Critical couplings of the finite-range well (1 − r)/√r in two dimensions, from Birman–Schwinger traces

In the continuum in two dimensions, H = −∇² − g v(r) (ħ = 1, mass ½), with v(r) = (1 − r)/√r for r < 1 and v = 0 beyond. Bound states with |m| = 1 appear at couplings g₁ < g₂ < …. Bound the first two from the sums Tₙ = Σⱼ gⱼ⁻ⁿ, then repeat for |m| = 2 and for |m| = 3.

Bounds are rounded outwards (lower ones down, upper ones up). Percentages come from the printed numbers.

At zero energy the radial function is r f, with f″ + 3f′/r = −g v f and f(0) = 1. It joins 1/r at r = 1 when the Jost function D(g) = f(1) + f′(1)/2 vanishes. In f = Σ(−g)ⁿfₙ, with f₀ = 1, the step from v fₙ to fₙ₊₁ turns r^p into r^(p+2)/((p + 2)(p + 4)). With D = Σ(−g)ⁿdₙ, so that dₙ₊₁ = ∫₀¹ r v fₙ dr/2:

v f₀ = 1/√r − √r
f₁ = 4r^(3/2)/21 − 4r^(5/2)/45
d₁ = 1/3 − 1/5 = 2/15 ≈ 0.1333333
v f₁ = 4r/21 − 88r²/315 + 4r³/45
f₂ = 4r³/315 − 11r⁴/945 + 4r⁵/1575
d₂ = 2/63 − 11/315 + 2/225 = 1/175 ≈ 0.005714286
v f₂ = 4r^(5/2)/315 − 23r^(7/2)/945 + 67r^(9/2)/4725 − 4r^(11/2)/1575
f₃ = 16r^(9/2)/36855 − 92r^(11/2)/155925 + 268r^(13/2)/1044225 − 16r^(15/2)/448875
d₃ = 4/2835 − 23/10395 + 67/61425 − 4/23625 = 1214/10135125 ≈ 0.0001197815
d₄ ≈ 1.484422×10⁻⁶, d₅ ≈ 1.213487×10⁻⁸, d₆ ≈ 7.029467×10⁻¹¹

Decimals are shown rounded, and later steps use unrounded values. D is the determinant Π(1 − g/gⱼ) of a positive kernel, so T₁ = d₁, T₂ = d₁T₁ − 2d₂, and so on by Newton's identities:

T₂ = 4/225 − 2/175 = 2/315 ≈ 0.006349206
T₃ = 4/4725 − 2/2625 + 1214/3378375 = 4/9009 ≈ 0.0004440004
T₄ = 8/135135 − 2/55125 + 2428/152026875 − 680326/114577588125 = 5884/178562475 ≈ 0.00003295205
T₅ ≈ 2.479730×10⁻⁶, T₆ ≈ 1.872876×10⁻⁷

Positivity means Tₙ^(−1/n) < g₁ < Tₙ₋₁/Tₙ. By Bonferroni's inequalities, the first zero of D cut off at order n is a lower bound for odd n and an upper one for even n. A validated node count gives 13.221732 < g₁ < 13.221733, and brackets give each printed bound's relative error, from the middle of that interval.

n | Tₙ^(−1/n) | Tₙ₋₁/Tₙ | zero at order n
1 | 7.5 (43%) | none | 7.5 (43%)
2 | 12.54 (5.2%) | 21.0 (59%) | none
3 | 13.10 (0.92%) | 14.3 (8.2%) | 12.33 (6.7%)
4 | 13.198 (0.18%) | 13.48 (2.0%) | 13.37 (1.1%)
5 | 13.2165 (0.040%) | 13.289 (0.51%) | 13.211 (0.081%)
6 | 13.2205 (0.0093%) | 13.241 (0.15%) | 13.22236 (0.0047%)

Four traces also define a 2×2 Ritz problem, (T₁ − gT₂)(T₃ − gT₄) = (T₂ − gT₃)², or g² − 130.3119g + 1563.160 = 0. Its roots G₁ ≈ 13.3666 and G₂ ≈ 116.95 give g₁ ≤ 13.37, 1.7 times closer than T₃/T₄, and g₂ ≤ 117.0. Taking G₂⁻⁴ ≈ 5.35×10⁻⁹ out of T₄ raises that trace's bound from 13.19864 to g₁ ≥ 13.19918, which removes 2.3% of its error. Taking G₁⁻² ≈ 0.0055970 out of T₂ gives g₂ ≥ 36.4, which is 21% below the node count's g₂ ≈ 46.255.

For |m| = 2, the divisor is (p + 2)(p + 6) and D = f(1) + f′(1)/4:
v f₀ = 1/√r − √r
f₁ = 4r^(3/2)/33 − 4r^(5/2)/65
d₁ = 1/6 − 1/10 = 1/15 ≈ 0.06666667
v f₁ = 4r/33 − 392r²/2145 + 4r³/65
f₂ = 4r³/693 − 49r⁴/8580 + 4r⁵/2925
d₂ = 1/99 − 49/4290 + 1/325 = 113/64350 ≈ 0.001756022
v f₂ = 4r^(5/2)/693 − 2069r^(7/2)/180180 + 911r^(9/2)/128700 − 4r^(11/2)/2925
f₃ = 16r^(9/2)/106029 − 2069r^(11/2)/9414405 + 911r^(13/2)/8783775 − 16r^(15/2)/1009125
d₃ = 2/6237 − 2069/3963960 + 911/3346200 − 2/43875 = 147131/5797291500 ≈ 0.00002537927
d₄ ≈ 2.331879×10⁻⁷
T₂ = 1/225 − 113/32175 = 2/2145 ≈ 0.0009324009
T₃ = 2/32175 − 113/965250 + 147131/1932430500 = 547/25765740 ≈ 0.00002122974
T₄ ≈ 1.4153161×10⁻⁶ − 1.6373163×10⁻⁶ + 1.6919510×10⁻⁶ − 9.327516×10⁻⁷ ≈ 5.371992×10⁻⁷
Then g² − 319.2040g + 10879.05 = 0, so 36.94 ≤ g₁ ≤ 38.8 and, from T₃, 62.4 ≤ g₂ ≤ 281.

For |m| = 3, the divisor is (p + 2)(p + 8) and D = f(1) + f′(1)/6:
v f₀ = 1/√r − √r
f₁ = 4r^(3/2)/45 − 4r^(5/2)/85
d₁ = 1/9 − 1/15 = 2/45 ≈ 0.04444444
v f₁ = 4r/45 − 104r²/765 + 4r³/85
f₂ = 4r³/1215 − 13r⁴/3825 + 4r⁵/4675
d₂ = 2/405 − 13/2295 + 2/1275 = 29/34425 ≈ 0.0008424110
v f₂ = 4r^(5/2)/1215 − 691r^(7/2)/103275 + 179r^(9/2)/42075 − 4r^(11/2)/4675
f₃ = 16r^(9/2)/229635 − 2764r^(11/2)/26128575 + 716r^(13/2)/13674375 − 16r^(15/2)/1893375
d₃ = 4/32805 − 691/3408075 + 179/1640925 − 4/210375 = 18442/1993723875 ≈ 9.250027×10⁻⁶
d₄ ≈ 6.721245×10⁻⁸
T₂ = 4/2025 − 58/34425 = 2/6885 ≈ 0.0002904866
T₃ = 4/309825 − 58/1549125 + 18442/664574625 = 428/132914925 ≈ 3.220105×10⁻⁶
T₄ ≈ 1.431158×10⁻⁷ − 2.447091×10⁻⁷ + 4.111123×10⁻⁷ − 2.688498×10⁻⁷ ≈ 4.066920×10⁻⁸
Then g² − 603.6366g + 40652.05 = 0, so 70.4 ≤ g₁ ≤ 77.3 and, from T₃, 98 ≤ g₂ ≤ 527.

In these two cases node counts give g₁ ≈ 37.300 and 72.021, and g₂ ≈ 85.725 and 135.67, so g₂/g₁ goes from 3.50 to 2.30 and 1.88. Bargmann's 1/T₁ now falls short of g₁ by 60% and 69%, and T₂^(−1/2) by 12% and 19%. These intervals don't order the second |m| = 1 level and the first |m| = 3 level, which the node count puts at g ≈ 46.255 and 72.021.